The ground-state spin of Mn₆Cr as a vertex-sharing double cubane

Sites 1, 2, 3, 5, 6, 7 are Mn²⁺ (s = 5/2); site 4 is Cr³⁺ (s = 3/2). H = Σ J Sᵢ·Sⱼ over 12 bonds (model values, cm⁻¹):
J = 8 on 1–4, 2–4, 3–4, 4–5, 4–6, 4–7
J = 2 on 1–2, 1–3, 2–3, 5–6, 5–7, 6–7
Without diagonalizing, which total spin from 1/2 to 33/2 has the least energy E(S)? M is the total Sᶻ.

Bounds are rounded outwards (lower ones down, upper ones up) unless marked “about”. Differences and the percentage come from the printed bounds.

Lieb–Mattis fails on the loop 1–2–3–1, with its 3 antiferromagnetic bonds. A best collinear state turns 4 down and frustrates 1–2, 1–3, 2–3, 5–6, 5–7, 6–7, for an energy −255 + 2×75 = −105 and |M| = 27/2.

S(A) sums the spins on the sites A, and a ⊗ b → c gives the sizes of two spins and of their sum. In a coupled state Sᵢ acts as gᵢS(A) (projection theorem), with g = 1 at first. Joining A to B adds the energy K times the product S(A)·S(B), where K = Σ J gᵢgⱼ over the bonds between them:
  Align S(1,3) to 5: g = 1/2, inner bonds 2×6.25 = 12.5.
  Align S(5,7) to 5: g = 1/2, inner bonds 2×6.25 = 12.5.
  S(1,3) with S₂, 5 ⊗ 5/2 → 11/2: product (35.75 − 30 − 8.75)/2 = −1.5, K = 2×2×(1/2) = 2, energy −3; g scales by (30 − 1.5)/35.75 = 114/143 and 29/143.
  S(5,7) with S₆, 5 ⊗ 5/2 → 11/2: product (35.75 − 30 − 8.75)/2 = −1.5, K = 2×2×(1/2) = 2, energy −3; g scales by (30 − 1.5)/35.75 = 114/143 and 29/143.
  S(1,2,3) with S(5,6,7), 11/2 ⊗ 11/2 → 11: product (132 − 35.75 − 35.75)/2 = 30.25, K = 0, energy 0; g scales by 1/2 and 1/2.
  S(1,2,3,5,6,7) with S₄, 11 ⊗ 3/2 → 19/2: product (99.75 − 132 − 3.75)/2 = −18, K = 4×8×(57/286) + 2×8×(29/286) = 8, energy −144.
So min E ≤ 2×12.5 − 2×3 − 144 = −125, with S = 19/2. DMRG finds nothing lower, which leaves E(19/2) ≤ −125. Any sector with a lower bound above that is out.

Split H − 14.4M into solvable pieces, whose minima add up to a lower bound. M′ is a piece's own M:
  6.8 S₄·S(1,2,3,5,6,7) is least at 3/2 ⊗ 15 → 27/2: 6.8×(−24) = −163.2
  0.4 S(1,2,3)² − 7.2M′ is least at spin 15/2: 0.4×63.75 − 7.2×(15/2) = −28.5; likewise S(5,6,7)²
  0.6 S(1,2,3,4)² − 7.2M′ is least at spin 5: 0.6×30 − 7.2×5 = −18; likewise S(4,5,6,7)²
Bonds in several pieces get their full J: 1.2 + 0.8 = 2 on 1–2; 6.8 + 1.2 = 8 on 1–4 (and bonds equivalent by symmetry). The pieces' fields total 2×7.2 = 14.4 on every site. Subtract the squares' s(s+1) terms, 57. The sum is −163.2 − 2×28.5 − 2×18 − 57 = −313.2, so at M = S, E(S) ≥ −313.2 + 14.4S. That reaches −125 at S ≈ 13.07, and excludes S ≥ 27/2.

A moment bound minimizes ⟨H⟩ requiring only ⟨O†O⟩ ≥ 0 for spin polynomials O of a given degree (at degree 3, scalars and vectors on connected sites), and that S² acts as S(S+1) in the moments used. Optimality adds two facts about a sector's lowest state: ⟨[H, Sᵢ·Sⱼ×Sₖ]⟩ = 0, and ⟨[O, [H, O]]⟩ ≥ 0 for O = Σ c Sᵢ·Sⱼ. Certified bounds on E(S) (costs are for S = 19/2), with a dash where one wasn't run:
S | multiplets | degree 1 (3 moments, <0.1 s) ≥ | degree 2 (19, <0.1 s) ≥ | + optimality (19, 0.1 s) ≥ | + degree 3 (62, 0.3 s) ≥ | trial ≤
1/2 | 790 | −91.99 | – | – | – | –
3/2 | 1476 | −105.01 | – | – | – | –
5/2 | 1974 | −116.35 | – | – | – | –
7/2 | 2240 | −126.55 | −107.07 | – | – | –
9/2 | 2270 | −135.69 | −112.57 | – | – | –
11/2 | 2100 | −143.80 | −117.07 | – | – | –
13/2 | 1791 | −150.90 | −120.56 | – | – | –
15/2 | 1414 | −156.99 | −123.06 | – | – | –
17/2 | 1035 | −162.07 | −124.55 | −124.55 | −124.51 | −123.99
19/2 | 700 | −166.14 | −125.04 | −125.04 | −125.01 | −125.00
21/2 | 435 | −169.21 | −124.53 | −124.53 | −124.51 | −123.99
23/2 | 246 | −171.28 | −123.02 | – | – | –
25/2 | 125 | −172.35 | −120.51 | – | – | –
The spins not listed are already excluded.

Degree 1 removes S = 1/2, 3/2 and 5/2; degree 2 removes S = 7/2 to 17/2, 21/2, 23/2 and 25/2. E(19/2) is enclosed to 0.01 cm⁻¹ (0.0080% of 125). So the ground state has S = 19/2, and not the collinear 27/2. The lowest level of another spin lies between −124.51 + 125 = 0.49 and −123.99 + 125.01 = 1.02 cm⁻¹ higher. In H − hM, no higher spin crosses before h = −124.51 + 125 = 0.49 cm⁻¹, about 0.52 T at g = 2 (0.9337 cm⁻¹ per tesla).

Uncertified mean ⟨Sᶻᵢ⟩ at M = S = 19/2 in the last relaxation (trial state in brackets): 1.81 (1.81) on {1,2,3,5,6,7}, −1.36 (−1.36) on {4}.